Local-energy lower bounds in the singlet M = 0⁻ sector of charges −1, −1, +5/4 with masses 1, 1, 1 in a plane

Particles 1, 2 and 3 have charges −1, −1, +5/4 and masses 1, 1, 1, and move in a continuous plane, with 1/r potentials. The first two are identical, with spin ½. With ħ = 1,
H = p₁²/2 + p₂²/2 + p₃²/2 − 1.25/r₁ − 1.25/r₂ + 1/r₁₂,
where r₁ and r₂ are measured from particle 3 and p₃ = −p₁ − p₂.
The singlet M = 0⁻ sector has angular momentum 0, odd parity under reflection and symmetry in the positions of 1 and 2. It has no s orbitals, so its continuum starts at E∞ = −0.17361111…, the 2p energy of the pair (1, 3), whose reduced mass is 0.5. Bound the bottom E₁ of its spectrum from below without knowing any higher level, with gaps relative to the binding energy B = E∞ − E₁.

Bounds and the final range are rounded outwards (lower ends down, upper ends up). Gaps come from the printed numbers.

Barta's inequality. Every function of the sector is A times a function of r₁, r₂, r₁₂, with A = x₁y₂ − y₁x₂. Exchange symmetry forces a node on r₁ = r₂. Take φ = N exp(−S) with N = A(r₂² − r₁²), which needn't be normalizable. Writing ψ = φf gives ⟨H⟩ = ∫ |φ|² Σᵢ|∇ᵢf|²/(2mᵢ) + ⟨Hφ/φ⟩, so E₁ is at least the infimum of the local energy Hφ/φ = V + Σᵢ(ΔᵢS − |∇ᵢS|² + 2∇ᵢS·∇ᵢN/N)/(2mᵢ), as the kinetic energy annihilates N. The poles of the potential V cancel if S's slope in each distance is exactly that pair's reduced mass times its attraction, divided by ½ (in a plane) plus the order of N's zero where that pair meets, here 0.5 × 1.25/1.5 and −0.5 × 1/2.5. That gives S₀ = (5/12)r₁ + (5/12)r₂ − 0.2r₁₂ and, with θᵢ the angle at particle i,
Hφ/φ = −697/1800 + (1/12) cos θ₁ + (1/12) cos θ₂ − (25/144) cos θ₃ + (5/3 + (5/6) cos θ₃)/(r₁ + r₂),
whose last term is positive and vanishes far out. The rest is least on a straight line, since a stationary triangle would need all three cosines' coefficients to share a strict sign. With particle 1, 2 or 3 in the middle it is −673/1200, −673/1200 or −169/3600, so E₁ ≥ −673/1200. Dropping the repulsion and p₃² gives −17/36, which is better. From above, 142 Hylleraas terms give E₁ ≤ −0.1793814, which sets the scale B ≈ 0.005770.

Cubic corrections. Take S = S₀ + P/(ℓ² + r₁² + r₂²) with ℓ = 10, where the cubic P leaves those slopes unchanged wherever two particles meet. Hφ/φ is concave in P, so the best P solves a convex problem. Its terms were dropped one at a time, always the one least missed on a sample of triangles. The table admits them in the reverse order, and gives the best bound so far:
term added | E₁ ≥ | gap/B
(r₁ + r₂)(r₁r₂ − r₁₂²) | −0.413 | 40
(r₁³ + r₂³) | −0.2672 | 15
r₁₂³ | −0.264 | 15
[r₁r₂(r₁ + r₂ − r₁₂) + r₁₂(r₁² + r₂²)/2] | −0.2396 | 10
(r₁² + r₂²) | −0.2364 | 9.9
r₁₂² | −0.2353 | 9.7
With all the terms, ℓ = 5 gives −0.2521, ℓ = 30 gives −0.2492 and ℓ = 60 gives −0.2795.

Certificates. Clearing denominators turns Hφ/φ − E into a polynomial of degree 12, and its Bernstein coefficients are checked to be nonnegative on boxes of size and shape that cover all triangles, however large. With P's coefficients rounded, which can cost a little,
P = −0.13(r₁ + r₂)(r₁r₂ − r₁₂²) proves E₁ ≥ −0.413;
P = −0.19(r₁³ + r₂³) − 0.093(r₁ + r₂)(r₁r₂ − r₁₂²) proves E₁ ≥ −0.2674;
P = −0.268(r₁³ + r₂³) − 0.0987r₁₂³ − 0.217(r₁ + r₂)(r₁r₂ − r₁₂²) + 0.166[r₁r₂(r₁ + r₂ − r₁₂) + r₁₂(r₁² + r₂²)/2] proves E₁ ≥ −0.2402. On a few triangles, the local energy of S₀ compares as follows with that for the last P, whose three parts use the unrounded slopes:
r₁, r₂, r₁₂ | Hφ/φ for S₀ | S's three slopes | V | terms linear in S | quadratic term | Hφ/φ
3, 6, 3 | −0.283 | 0.361, 0.257, −0.132 | −0.292 | 0.403 | −0.320 | −0.209
3, 6, 9 | 0.046 | 0.426, 0.342, −0.118 | −0.514 | 0.504 | −0.076 | −0.086
3, 15, 12 | −0.422 | 0.391, 0.137, −0.0112 | −0.4167 | 0.4633 | −0.2288 | −0.1822
6, 9, 12 | −0.116 | 0.352, 0.249, −0.0330 | −0.264 | 0.190 | −0.150 | −0.224
6, 30, 30 | −0.266 | 0.420, 0.105, 0.0413 | −0.217 | 0.227 | −0.200 | −0.190
9, 12, 15 | −0.191 | 0.299, 0.203, 0.0180 | −0.176 | 0.101 | −0.137 | −0.212

What holds the cubic bound down at ℓ = 10. The dual optimum (uncertified) is a distribution over the triangles where Hφ/φ is least, here with r₁ ≤ r₂. Each row merges nearby triangles and shows the heaviest:
weight | r₁, r₂, r₁₂
52% | 10.3, 10.3, 17.9
21% | ≈ 0, 13.4, 13.4 (flat)
19% | infinitely large, as 1.00 : 1.00 : ≈ 0 (flat)
5% | 4.90, 5.98, 1.08 (flat)
3% | infinitely large, as ≈ 0 : 1.00 : 1.00 (flat)
< 1% | all others

Higher degrees. Take S = S₀ + P/(ℓ² + r₁² + r₂²)ⁿ, with P of degree 2n + 1 and ℓ from a coarse scan:
n | coefficients | ℓ | E₁ ≥ | gap/B | seconds
1 | 6 | 10 | −0.2353 | 9.7 | 0.3
2 | 23 | 30 | −0.18269 | 0.57 | 2
3 | 55 | 20 | −0.179727 | 0.060 | 10
4 | 106 | 20 | −0.179439 | 0.010 | 50
So −0.179439 ≤ E₁ ≤ −0.1793814. The binding energy lies between 0.0057702 and 0.0058279.